Whole electrons as constraints: the phosphonium ion (PH₄⁺) as the P–H1 bond stretches, (8e, 8o)

The model geometry is Td, with these bond lengths in Å: each P–H 1.40. From there P–H1 is set to r = 1.4, 2.8, 3.5 and 4.5 Å, the pieces moving rigidly. At each point H is the Coulomb Hamiltonian of 8 electrons in the 8 active orbitals of a ¹A′ CASSCF/cc-pVDZ solution, with 5 inner orbitals (4 a′, 1 a″) kept full. This finite model is defined by its integrals in double precision, and its lower bounds say nothing about the continuum.

The active orbitals are rotated to diagonalize their Löwdin population on one side of the bond, A (P, H2, H3 and H4), assigned to A if that exceeds ½, and made natural within each side. At 4.5 Å, A has orbitals 1, 2, 3, 4, 5, 6 and 7 of these (Cs labels):
1 (a′): σ(P–H); P 3s 59%, H2/H3/H4 1s 32%
2 (a′): σ(P–H2); P 3p 49%, H2 1s 32%
3 (a″): σ(P–H3, P–H4); P 3p 49%, H3/H4 1s 48%
4 (a′): on P; P 3p 83%, P 3s 11%
5 (a′): σ*(P–H); H2/H3/H4 1s 56%, P 3s 25%
6 (a′): σ*(P–H2); P 3p 48%, H2 1s 33%
7 (a″): σ*(P–H3, P–H4); H3/H4 1s 49%, P 3p 48%
8 (a′): H1 1s

E(r) is H's lowest singlet eigenvalue, in millihartree (mEh) from −342.848 hartree, and the stretching energy is E(4.5 Å) − E(1.4 Å). Do the density-matrix lower bounds share out fractions of an electron, and what does it buy to forbid that?

Energy bounds are rounded outwards (lower ones down, upper ones up). The gaps and percentages that follow come from the printed numbers.

⟨H⟩ is linear in the one- and two-electron density matrices (the moments), so its minimum under conditions that every state obeys is a lower bound, here certified in interval arithmetic. The minimizing moments are called the optimum. With annihilators a, occupations n = a†a and their total N, ⟨B†B⟩ ≥ 0 for any linear combination B of monomials aa (D), a†a† (Q) or a†a (G). For aaa (T1) or a†aa (T2), the three-electron terms cancel in ⟨B†B + BB†⟩ ≥ 0. The moments are spin-invariant, and obey the sum rules ⟨X(N − 8)⟩ = ⟨XS_z⟩ = 0 for X = 1 or a†a.

A count K, meaning a sum of occupations with integer coefficients, has integer eigenvalues, so ⟨(K − j)(K − j − 1)⟩ ≥ 0 for every whole j. This cut is linear in the moments. It says that if ⟨K⟩ has the fractional part f, then K's variance is at least f(1 − f), where G only asks for 0.

Full CI gives a numerically exact trial state Ψ, and a stretching energy of 148.437 mEh. Each lower bound below is followed by its gap to the trial energy, as a share of that. N_A counts the active electrons on A, and is listed by its mean and variance (rounded and uncertified).
r | E ≤ | N_A in Ψ | E ≥ by DQG | its N_A | E ≥ by DQG+T1+T2 | its N_A
1.4 Å | 0.030 | 7.087, 0.399 | −15.57 (11%) | 7.087, 0.388 | −0.074 (0.070%) | 7.087, 0.399
2.8 Å | 129.942 | 7.068, 0.103 | 112.30 (12%) | 7.066, 0.102 | 129.679 (0.18%) | 7.068, 0.103
3.5 Å | 145.729 | 7.014, 0.019 | 127.97 (12%) | 7.014, 0.020 | 145.437 (0.20%) | 7.014, 0.019
4.5 Å | 148.467 | 7.001, 0.001 | 130.86 (12%) | 7.001, 0.001 | 148.176 (0.20%) | 7.001, 0.001
At 4.5 Å neither optimum clearly breaks the cut for N_A, but other counts can still be too sharp.

At 4.5 Å, Ψ has the leading weights |22210001⟩ 0.963, |20210201⟩ 0.0039, |22010021⟩ 0.0039, |11211101⟩ 0.0032 (digits are occupations), and the mean occupations 1.99, 1.97, 1.97, 1.00, 0.03, 0.02, 0.02, 1.00. The DQG optimum has 1.97, 1.97, 1.97, 1.00, 0.03, 0.03, 0.03, 1.00. A search over coefficients 0 and ±1 now adds, at first one at a time, cuts that are violated by over 0.001 (n with no arrow counts both spins). Each line describes the optimum under the cuts above it, only the first few are shown, and a sum marked ≈ was taken before rounding. From DQG, each line's cut is the best of up to six tried.

From DQG, where E ≥ 130.86:
K = n₁↑ + n₅↑ + n₈↓ − n₁↓ − n₅↓ has the mean 0.4996 and the variance 0.2440, below 0.4996×0.5004 = 0.2500 (in Ψ, 0.4997 and 0.2747). Imposing ⟨K(K − 1)⟩ ≥ 0 gives E ≥ 130.93, with 0.4% of the gap closed.
K = n₁↑ + n₅↓ + n₆↓ + n₇↓ + n₈↓ − n₁↓ − n₅↑ − n₆↑ − n₇↑ has the mean 0.4996 and the variance 0.2444, below 0.4996×0.5004 = 0.2500 (in Ψ, 0.4997 and 0.2621). Imposing ⟨K(K − 1)⟩ ≥ 0 gives E ≥ 130.98, with 0.7% of the gap closed so far.

At 2.8 Å, the orbitals are 1 [σ(P–H), a′], 2 [σ(P–H2), a′], 3 [σ(P–H3, P–H4), a″], 4 [on P, a′], 5 [σ*(P–H), a′], 6 [σ*(P–H2), a′], 7 [σ*(P–H3, P–H4), a″] and 8 [H1 1s, a′], with the first 7 on A. Ψ has the leading weights |22210001⟩ 0.861, |22220000⟩ 0.084, |22200002⟩ 0.019, |20210201⟩ 0.0035, and the mean occupations 1.99, 1.97, 1.97, 1.07, 0.03, 0.02, 0.02, 0.93. The DQG optimum has 1.97, 1.97, 1.97, 1.07, 0.03, 0.03, 0.03, 0.93.

From DQG, where E ≥ 112.30:
K = n₁↑ + n₅↑ + n₈↓ − n₁↓ − n₅↓ has the mean 0.4669 and the variance 0.2467, below 0.4669×0.5331 = 0.2489 (in Ψ, 0.4661 and 0.2726). Imposing ⟨K(K − 1)⟩ ≥ 0 gains next to nothing.
K = n₁↑ + n₅↓ + n₆↓ + n₇↓ + n₈↓ − n₁↓ − n₅↑ − n₆↑ − n₇↑ has the mean 0.4669 and the variance 0.2478, below 0.4669×0.5331 = 0.2489 (in Ψ, 0.4661 and 0.2615). Imposing ⟨K(K − 1)⟩ ≥ 0 gains next to nothing.

The lower bounds after up to 14 such cuts each (at most 12 a round), with the share of each gap that the cut for N_A alone closes, and that all of them close (– if the search found none violated by over 0.001 at the start, or there was no gap):
r | DQG and cuts | N_A alone | all cuts | DQG+T1+T2 and cuts | N_A alone | all cuts
1.4 Å | −15.47 (10%) | – | 0.6% | −0.074 (0.070%) | – | –
2.8 Å | 112.32 (12%) | – | 0.1% | 129.679 (0.18%) | – | –
3.5 Å | 128.10 (12%) | – | 0.7% | 145.437 (0.20%) | – | –
4.5 Å | 131.03 (12%) | – | 1.0% | 148.176 (0.20%) | – | –

At 4.5 Å, DQG with cuts (12 s, the whole search included) is still looser than DQG+T1+T2 without (6.0 s). In this orbital space the stretching energy is at least 130.86 − 0.030 = 130.83 mEh by DQG, and at least 148.176 − 0.030 = 148.146 by DQG+T1+T2.